Handy–Bessis bounds for the asymmetric double well x⁴ − x³ − 5x² + 4x

A particle on the whole line has H = p² + V, with V = x⁴ − x³ − 5x² + 4x and ħ = 2m = 1. V has a local minimum of −8.84 at x ≈ −1.45; a local minimum of −4.34 at x ≈ 1.82; a local maximum of 0.764 at x ≈ 0.379. Bound the lowest level, E₀.

Bounds, including derived ones, are rounded outwards (lower ones down, upper ones up). Widths come from the printed numbers.

The lowest state has no node, so μₜ = ∫xᵗψ dx are the moments of a positive measure. For a test function h, (H − E)h = R with
  R = −h″ + (x⁴ − x³ − 5x² + 4x − E)h.
At E = E₀, ∫Rψ dx = 0. Taking h = xᵗ gives
  μₜ₊₄ − μₜ₊₃ − 5μₜ₊₂ + 4μₜ₊₁ − Eμₜ − t(t − 1)μₜ₋₂ = 0
With μ₀ = 1, in terms of E, μ₁, μ₂ and μ₃,
  μ₄ = E − 4μ₁ + 5μ₂ + μ₃
  μ₅ = E − 4μ₁ + Eμ₁ + μ₂ + 6μ₃
  μ₆ = 2 + 6E − 24μ₁ + Eμ₁ + 26μ₂ + Eμ₂ + 7μ₃
  μ₇ = 2 + 7E − 22μ₁ + 6Eμ₁ + 11μ₂ + Eμ₂ + 33μ₃ + Eμ₃

Their Hankel matrix must be positive. For instance,
  μ₂μ₄ − μ₃² = Eμ₂ − 4μ₁μ₂ + 5μ₂² + μ₂μ₃ − μ₃² ≥ 0
Where that fails, some h has R > 0, which the integral above forbids at E₀. At E = −7,
  h = x⁶ + 60x³ + 130x² + 50x + 40
  h″ = 30x⁴ + 360x + 260
  R = x¹⁰ − x⁹ − 5x⁸ + 64x⁷ + 77x⁶ − 380x⁵ − 450x⁴ + 650x³ + 910x² + 150x + 20
R is positive, with minimum 5.4 at x ≈ −1.43. As h > 0 too, the local energy E + R/h exceeds E, and E₀ > −7 (Barta).
At E = −4,
  h = x⁸ + 2x⁷ − 14x⁶ − 27x⁵ + 56x⁴ + 100x³ + 70x + 44
  h″ = 56x⁶ + 84x⁵ − 420x⁴ − 540x³ + 672x² + 600x
  R = x¹² + x¹¹ − 21x¹⁰ − 19x⁹ + 165x⁸ + 131x⁷ − 600x⁶ − 398x⁵ + 1018x⁴ + 546x³ − 612x² − 144x + 176
R is positive, with minimum 4.3 at x ≈ −0.900. Here h changes sign at x ≈ −2.29 and −0.505. Kept only where h < 0, so that hR < 0, the test function is a trial state of energy below E, so E₀ < −4.
The table has the best bounds found as more moments are used, each with an exactly checked h. Diagonalization guides the search for E. The interval's width is relative to the first excitation energy, E₁ − E₀ ≈ 3.99.

moments up to | matrix size | E₀ | width | seconds
x⁴ | 3 | ≥ −8.9 | — | 0.02
x⁶ | 4 | ≥ −8.9 | — | 0.02
x⁸ | 5 | ≥ −7.1 | — | 0.03
x¹⁰ | 6 | [−6.7, 1.3] | 2.0 | 0.04
x¹² | 7 | [−6.7, −4.5] | 0.55 | 0.04
x¹⁴ | 8 | [−5.95, −4.6] | 0.34 | 0.04
x¹⁶ | 9 | [−5.82, −5.06] | 0.19 | 0.06
x²⁰ | 11 | [−5.62, −5.46] | 0.040 | 0.09
x²⁴ | 13 | [−5.586, −5.552] | 0.0085 | 0.1
x²⁸ | 15 | [−5.5691, −5.5624] | 0.0017 | 0.2
x³² | 17 | [−5.56528, −5.5640] | 3.2×10⁻⁴ | 0.2
x⁴⁰ | 21 | [−5.564903, −5.564863] | 1.0×10⁻⁵ | 0.4

Any positive factor may multiply both the measure and the test function, which changes the recursion. With moments up to x²⁰, and factors scaled to the diagonalized state's size:

factor | E₀ | width
exp(−0.05x²) | [−5.612, −5.48] | 0.033
exp(−0.14x²) | [−5.607, −5.523] | 0.021
exp(−0.3x²) | [−5.596, −5.553] | 0.011

With the factor exp(−0.3x²),
  R = −h″ + 1.2xh′ + (x⁴ − x³ − 5.36x² + 4x + 0.6 − E)h
  μₜ₊₄ − μₜ₊₃ − 5.36μₜ₊₂ + 4μₜ₊₁ + [0.6(2t + 1) − E]μₜ − t(t − 1)μₜ₋₂ = 0
At E = −6.2,
  h = x⁸ + 30x⁶ + 200x⁵ + 300x⁴ + 170x³ + 350x² + 120x + 130
  h′ = 8x⁷ + 180x⁵ + 1000x⁴ + 1200x³ + 510x² + 700x + 120
  h″ = 56x⁶ + 900x⁴ + 4000x³ + 3600x² + 1020x + 700
  R = x¹² − x¹¹ + 24.64x¹⁰ + 174x⁹ − 44.4x⁸ − 1082x⁷ − 264x⁶ + 2618.8x⁵ + 1394x⁴ − 1605.2x³ − 596.8x² + 460x + 184
R is positive, with minimum 13 at x ≈ −0.460. Also h > 0, so E₀ > −6.2.

moments up to | E₀ with this factor | width | seconds
x⁴ | ≥ −9.1 | — | 0.01
x⁶ | [−7.8, 1.6] | 2.4 | 0.03
x⁸ | [−7.4, −1.2] | 1.6 | 0.04
x¹⁰ | [−6.2, −2.0] | 1.1 | 0.05
x¹² | [−5.98, −4.4] | 0.40 | 0.06
x¹⁴ | [−5.90, −5.40] | 0.13 | 0.06
x¹⁶ | [−5.65, −5.40] | 0.063 | 0.07
x²⁰ | [−5.596, −5.553] | 0.011 | 0.07
x²⁴ | [−5.5682, −5.5610] | 0.0018 | 0.09
x²⁸ | [−5.56520, −5.5640] | 3.0×10⁻⁴ | 0.1
x³² | [−5.56499, −5.56482] | 4.3×10⁻⁵ | 0.2
x⁴⁰ | [−5.5648764, −5.5648730] | 8.5×10⁻⁷ | 0.3

Perturbation theory about the oscillator 0.36x², whose lowest state is exp(−0.3x²), multiplies that state by 1 + h₁ + h₂ + …, with
  h₁ = (−700x + 429x² + 100x³ − 75x⁴)/360
  h₂ = (−1072000x + 649720x² − 414600x³ + 23291x⁴ + 130800x⁵ − 29350x⁶ − 15000x⁷ + 5625x⁸)/259200
Its partial sums, of the terms as rounded, compare with the best bounds on E₀ as follows.

order | energy term | sum | (sum − nearer bound)/(E₁ − E₀)
0 and 1 | −107/60 ≈ −1.78 | −1.78 | 0.95
2 | −16243/3240 ≈ −5.01 | −6.79 | −0.31
3 | ≈ 19.35 | 12.56 | 4.5
4 | ≈ −769.28 | −756.72 | −190

Let E* be the lowest level for V = x⁴ − x³ − 5x² + 2x. With test functions exp(−0.3x²) h,
  R = −h″ + 1.2xh′ + (x⁴ − x³ − 5.36x² + 2x + 0.6 − E)h
  μₜ₊₄ − μₜ₊₃ − 5.36μₜ₊₂ + 2μₜ₊₁ + [0.6(2t + 1) − E]μₜ − t(t − 1)μₜ₋₂ = 0
  μ₄ = −0.6 + E − 2μ₁ + 5.36μ₂ + μ₃
  μ₅ = −0.6 + E − 3.8μ₁ + Eμ₁ + 3.36μ₂ + 6.36μ₃
  μ₆ = (−1135 + 3975E − 9075μ₁ + 625Eμ₁ + 18181μ₂ + 625Eμ₂ + 6075μ₃)/625
At E = −7,
  h = x² − x + 0.6
  h′ = 2x − 1
  h″ = 2
  R = x⁶ − 2x⁵ − 3.76x⁴ + 6.76x³ + 4.784x² − 7.6x + 2.56
R is positive, with minimum 0.27 at x ≈ 1.93. Also h > 0, so E* > −7.
At E = −1,
  h = x⁶ + 60x⁴ − 100x³ − 300x² + 200x − 200
  h′ = 6x⁵ + 240x³ − 300x² − 600x + 200
  h″ = 30x⁴ + 720x² − 600x − 600
  R = x¹⁰ − x⁹ + 54.64x⁸ − 158x⁷ − 512.8x⁶ + 1156x⁵ + 1362x⁴ − 1992x³ − 448x² + 760x + 280
R is positive, with minimum 53 at x ≈ −0.397. Here h changes sign at x ≈ −1.99 and 2.81, so E* < −1.
Moments up to x⁴⁰ put E* in [−4.9178646, −4.9178592], and E* − E₀ in [0.6470084, 0.6470172].